Magnetization curves of an Ising model on the lattice of coupled ladders, with J₁, J₁′, J₂, J₃ and J₄

The infinite lattice of coupled ladders has sites (0,0), (3,0), repeated with periods (0,3) and (7,0), with metric R² = x² + y². Each site has a spin σ = ±1, and H = Σ J σᵢσⱼ, counting each pair once, with couplings labelled by symmetry class.

class | R² | example | pairs per site
1 | 9 | (0,0) to (0,3) | 1
1′ | 9 | (0,0) to (3,0) | 1/2
2 | 16 | (−4,0) to (0,0) | 1/2
3 | 18 | (0,0) to (3,3) | 1
4 | 25 | (−4,0) to (0,3) | 1

Bound the least energy per site E₀ at each magnetization M from 0 to 1, for (J₁, J₁′, J₂, J₃, J₄) = (10, 9, −10, 8, 8), (20, 4, 6, −5, 6) and (4, 2, 1, 1, 2).

With spatial averages M = ⟨σ⟩ and C = ⟨σᵢσⱼ⟩, the energy per site is E = J₁C₁ + (1/2)J₁′C₁′ + (1/2)J₂C₂ + J₃C₃ + J₄C₄. An inequality that holds in every state of a small cluster can be averaged over all the cluster's symmetry images. That makes it a linear constraint on these moments in any configuration, periodic or not. Below, a, b, c, … are the values on a cluster's sites, in order, and brackets give the classes of their pairs. Coexisting domains of two structures attain the chord between their points (M, E). Kanamori's method proves a chord to be E₀ by writing E minus the chord as a sum of nonnegative terms.

For (10, 9, −10, 8, 8), E = 10C₁ + (9/2)C₁′ − 5C₂ + 8C₃ + 8C₄. A search of periodic cells suggests these structures, with moments (M, C₁, C₁′, C₂, C₃, C₄):
I: σ = −1 only where y ≡ 0 mod 2 (4-site cell); (0, −1, 1, 1, −1, −1); E = −53/2
II: σ = −1 only where 2x + y ≡ 0 mod 4 (8-site cell); (1/2, 0, 0, 1, 0, 0); E = −5
III: σ = +1 everywhere; (1, 1, 1, 1, 1, 1); E = 51/2

On the pair a (−4,0), b (0,3) [in class 4], L₁ = ⟨(1−a)(1−b)⟩ = 1 − 2M + C₄ ≥ 0.
On (0,0), (3,3) [in class 3], L₂ = ⟨(1−a)(1−b)⟩ = 1 − 2M + C₃ ≥ 0.
On (0,0), (0,3) [in class 1], L₃ = ⟨(1−a)(1−b)⟩ = 1 − 2M + C₁ ≥ 0.
On the square a (0,0), b (3,0), c (0,3), d (3,3) [ac, bd in class 1; ab, cd in 1′; ad, bc in 3], ⟨(a+b+c+d−1)²⟩ = 5 − 8M + 4C₁ + 4C₁′ + 4C₃ ≥ 1, as the sum is odd, so L₄ = 1 − 2M + C₁ + C₁′ + C₃ ≥ 0.
Chord I–II is exact, as E − (43M − 53/2) = 8L₁ + (7/2)L₂ + (11/2)L₃ + (9/2)L₄ + 5(1 − C₂) ≥ 0.
On (0,0), (3,0) [in class 1′], L₅ = ⟨(1−a)(1−b)⟩ = 1 − 2M + C₁′ ≥ 0.
Chord II–III is exact, as E − (61M − 71/2) = 8L₁ + 8L₂ + 10L₃ + (9/2)L₅ + 5(1 − C₂) ≥ 0.

So in a field, with energy E − hM, M = 0 for 0 < h < 43, M = 1/2 for 43 < h < 61 and M = 1 for h > 61. A linear program at fixed M also bounds E₀, starting from the range that the one-site moment leaves each term alone (Fréchet's inequalities). The table gives its bound at the M of I and II as larger clusters are admitted, and the worst gap there, relative to the 53/2 by which I beats a random arrangement with the same M, which has E = 0.

M | 0 | 1/2 | gap
each term alone (Fréchet) | −71/2 | −5 | 34%
plus L on ≤ 4 sites | −53/2 | −5 | 0

For (20, 4, 6, −5, 6), E = 20C₁ + 2C₁′ + 3C₂ − 5C₃ + 6C₄. The candidates are:
IV: σ = −1 only where x + y ≡ 0 mod 2 (4-site cell); (0, −1, −1, 1, 1, −1); E = −30
V: σ = −1 only at (0,0), (3,3), with periods (0,6), (14,0) (8-site cell); (1/2, 0, 0, 0, 1, 0); E = −5
III: M = 1, E = 26

On the rectangle a (−4,0), b (0,0), c (−4,3), d (0,3) [ac, bd in 1; ab, cd in 2; ad, bc in 4], ⟨(a+b+c+d−1)²⟩ = 5 − 8M + 4C₁ + 4C₂ + 4C₄ ≥ 1, so L₆ = 1 − 2M + C₁ + C₂ + C₄ ≥ 0.
Chord IV–V is exact, as E − (50M − 30) = 3L₁ + 17L₃ + 2L₅ + 3L₆ + 5(1 − C₃) ≥ 0.
On (−4,0), (0,0) [in class 2], L₇ = ⟨(1−a)(1−b)⟩ = 1 − 2M + C₂ ≥ 0.
Chord V–III is exact, as E − (62M − 36) = 6L₁ + 20L₃ + 2L₅ + 3L₇ + 5(1 − C₃) ≥ 0.
So M = 0 for 0 < h < 50, M = 1/2 for 50 < h < 62 and M = 1 for h > 62. At M = 0 the linear program's bound, with Fréchet's inequalities always kept, drops from −30 to −36 without L₆. No other single L matters there.

For (4, 2, 1, 1, 2), E = 4C₁ + C₁′ + (1/2)C₂ + C₃ + 2C₄. The candidates are:
IV: M = 0, E = −11/2
VI: σ = −1 only where 2x + 7y ≡ 0 mod 14 (4-site cell); (1/2, 0, 0, 0, 0, 0); E = 0
III: M = 1, E = 17/2

Chord IV–VI is exact, as E − (11M − 11/2) = (3/2)L₁ + (5/2)L₃ + L₄ + (1/2)L₆ ≥ 0.
Chord VI–III is exact, as E − (17M − 17/2) = 2L₁ + L₂ + 4L₃ + L₅ + (1/2)L₇ ≥ 0.
So M = 0 for 0 < h < 11, M = 1/2 for 11 < h < 17 and M = 1 for h > 17. At M = 0 the linear program's bound drops from −11/2 to −15/2 without L₄ and −13/2 without L₆. No other single L matters there.

The searches whose results were kept took under 0.01 s, with candidate clusters and inequalities already listed.